Is there a bond in the 6hδ state of BHe⁶⁺?

An electron in ℝ³ has H = −½Δ − 5/r_A − 2/r_B in atomic units, with A and B fixed R apart. In ξ = (r_A+r_B)/R and η = (r_B−r_A)/R, the level that becomes 6h in the united atom, 6hδ, has axial angular momentum m = 2, no node in ξ and 3 nodes in η. With its energy E(R), does W = E + 10/R have a well, or dip under its limit at infinite R?

Bounds are rounded outwards (lower ones down, upper ones up), with distances after "good to" rounded up. The percentage and the limit on t come from the printed numbers, and are rounded down.

3dδ, 4fδ, 5gδ and 6hδ never cross, so at large R they end at −25/18 (n = 3 on A), −25/32 (n = 4 on A), −1/2 (n = 5 on A) and −25/72 (n = 6 on A), 6hδ with parabolic numbers n₁ = 0, n₂ = 3. There W ≈ −25/72 + 8/R − 54/(5R²) − 684/(25R³) (uncertified), which repels at long range through the charges 2 and 4 of the fragments.

With E = −2p²/R², 2r_Ar_B(H−E) is the sum of X = −∂(ξ²−1)∂ + 4/(ξ²−1) + p²(ξ²−1) − 7Rξ on ξ > 1 and Y = −∂(1−η²)∂ + 4/(1−η²) + p²(1−η²) − 3Rη on |η| < 1. X's lowest eigenvalue α and Y's fourth β grow with p and cancel at the level, so 6hδ lies above a trial energy exactly when α + β > 0 there. On Laguerre and Legendre series, X and Y are diagonal plus a sum of squares. Dropping the squares beyond a cut gives exact floors under α and β, and zeroing the coefficients beyond it gives ceilings. At R = 13, cuts at N Laguerre and L Legendre terms give:
N | L | W ≥ | W ≤ | above −25/72?
2 | 5 | −0.435 | 0.214 | undecided
2 | 7 | 0.008 | 0.172 | yes
2 | 9 | 0.138 | 0.162 | yes
3 | 11 | 0.158 | 0.160 | yes

By the virial theorem the product RE falls as R grows, with slope −⟨−½Δ⟩. So a floor under E at R keeps W ≥ −25/72 inwards as far as (RE + 10)/(−25/72). From R = 100:
E(100) ≥ −0.369, so RW ≥ 100×(−0.369) + 10 = −26.9, good to 78.
E(78) ≥ −0.375, so RW ≥ 78×(−0.375) + 10 = −19.25, good to 56.
E(56) ≥ −0.387, so RW ≥ 56×(−0.387) + 10 = −11.672, good to 34.
E(34) ≥ −0.417, so RW ≥ 34×(−0.417) + 10 = −4.178, good to 13.
E(13) ≥ −0.61, so RW ≥ 13×(−0.61) + 10 = 2.07, which isn't negative.
These 5 steps (70 ms) prove W ≥ −25/72 for all R ≤ 100. They exclude neither a well above −25/72 nor one beyond 100. The 8/R alone would allow steps of 8/(25/72) ≈ 23; the first is 22, and the shortest but the last 21.

At R = 13, E ≤ −0.6099 lies at least 0.262 under −25/72, which is at least 34% of the repulsion 10/13. Multiplying both charges by t and dividing R by t multiplies E by t² and the repulsion by t³, so 6hδ would dip under its limit for t < 0.34.